The magnetization curve of the spin-(½, 1) Heisenberg cross-coupled ladder

Each cell n ∈ ℤ has spins aₙ and bₙ of lengths ½ and 1 (ħ = 1), and

H = H₀ − h Sᶻ_total, with H₀ = Σₙ [−aₙ·aₙ₊₁ − bₙ·bₙ₊₁ + 0.5 (aₙ·bₙ + aₙ·bₙ₊₁ + bₙ·aₙ₊₁)].

Bound M, the ground state's Sᶻ per cell, for h ≥ 0.

Bounds on energies, M and h are rounded outwards (lower ones down, upper ones up). Widths come from the printed bounds.

Let e(h) be the ground-state energy per cell. At h = 1, the translates of

K = −1.25 a₁·a₂ + 0.25 a₂·a₃ − b₁·b₂ + 0.5 a₂·b₂ + 0.5 a₁·b₂ + 0.5 b₂·a₃ − 0.25 aᶻ₁ − 0.5 aᶻ₂ − 0.25 aᶻ₃ − bᶻ₂

add up to H. The lowest sectors of K begin at −2.367 for total Sᶻ = −½ (18 states), −2.768 for ½ (18), −2.767 for 3/2 (12) and −2.533 for 5/2 (5). So e(1) ≥ −2.768.

Below, L ≤ e comes in the same way from clusters of up to nine spins, with optimized weights. These are separate certificates, which are not printed, and L(1) = −2.693 improves on the bound from K. A matrix-product state with ⟨H₀⟩ ≤ ε and magnetization m (both rounded safely) gives e ≤ U = ε − hm, rounded up. Reversing all spins shows that M ≥ 0 for h > 0. A ground state at h is a trial state at h′, so (h′ − h)M ≤ U(h) − L(h′), and the best h′ on each side gives the last column. A cluster certificate proves M = 1.5 for h > 2.251.

h | ε | m | U | L | proved M
0 | −2.1709 | 0.5 | −2.1709 | −2.198 | within ±0.53
0.2 | −2.1709 | 0.5 | −2.2709 | −2.291 | 0.36 to 0.53
0.4 | −2.1709 | 0.5 | −2.3709 | −2.391 | 0.43 to 0.54
0.6 | −2.1709 | 0.5 | −2.4709 | −2.493 | 0.45 to 0.56
0.8 | −2.1709 | 0.5 | −2.5709 | −2.591 | 0.46 to 0.62
1 | −2.1709 | 0.5 | −2.6709 | −2.693 | 0.47 to 0.72
1.2 | −1.9995 | 0.6557 | −2.7863 | −2.817 | 0.49 to 0.86
1.4 | −1.8159 | 0.797 | −2.9317 | −2.958 | 0.59 to 1.00
1.6 | −1.6038 | 0.9384 | −3.1052 | −3.131 | 0.73 to 1.13
1.8 | −1.3576 | 1.0832 | −3.3073 | −3.332 | 0.88 to 1.24
2 | −1.0691 | 1.2349 | −3.5389 | −3.554 | 1.03 to 1.36
2.2 | −0.6974 | 1.4115 | −3.8027 | −3.8108 | 1.24 to 1.49
2.4 | −0.5 | 1.5 | −4.1 | −4.1 | 1.5

The trial states stay at m ≈ 1/2 (1/3 of saturation) from h = 0 to 1, but with U − L up to 0.0271 there, M is held only loosely. The trial state at h = 0 has, averaged over n, ⟨aᶻₙ⟩ = −0.392, ⟨bᶻₙ⟩ = 0.891, ⟨aₙ·aₙ₊₁⟩ = 0.240, ⟨bₙ·bₙ₊₁⟩ = 0.979, ⟨aₙ·bₙ⟩ = −0.662, ⟨aₙ·bₙ₊₁⟩ = −0.621 and ⟨bₙ·aₙ₊₁⟩ = −0.621.

At h = 0.6, the rows 0 and 1 give (−2.198 + 2.4709)/0.6 ≤ M ≤ (−2.4709 + 2.693)/0.4. That interval depends on the cluster (a run of sites in the order a₁, b₁, a₂, …) as follows.

best of up to three clusters of each length, by the sum of both L | L(0) | L(1) | M(0.6) | width, as a part of saturation | time
a₁…b₂ | −2.388 | −2.888 | 0.13 to 1.05 | 61% | 0.05 s
b₁…b₃ | −2.25001 | −2.82 | 0.36 to 0.88 | 35% | 0.1 s
a₁…b₃ | −2.25001 | −2.751 | 0.36 to 0.71 | 23% | 0.1 s
b₁…b₄ | −2.211 | −2.737 | 0.43 to 0.67 | 16% | 0.7 s
a₁…b₄ | −2.211 | −2.708 | 0.43 to 0.60 | 11% | 1 s
first table (up to 9 spins) | −2.198 | −2.693 | 0.45 to 0.56 | 7.3% | 4 s

The rounded table can't prove an exactly flat plateau, but it limits how wide one can be. A state of magnetization M has ⟨H₀⟩ ≥ L + hM for every row of the first table. To be a ground state it must lie at or below every trial energy, which is possible only between the fields listed here for chosen values of M.

M | ⟨H₀⟩ ≥ | lowest h | highest h
0 | −2.198 | 0 | (−2.1709 + 2.198)/0.5 ≤ 0.06
1/2 | −2.191 | 0 | (−1.9995 + 2.191)/(0.6557 − 0.5) ≤ 1.23
1 | −1.531 | (−1.531 + 1.8159)/(1 − 0.797) ≥ 1.40 | (−1.0691 + 1.531)/(1.2349 − 1) ≤ 1.97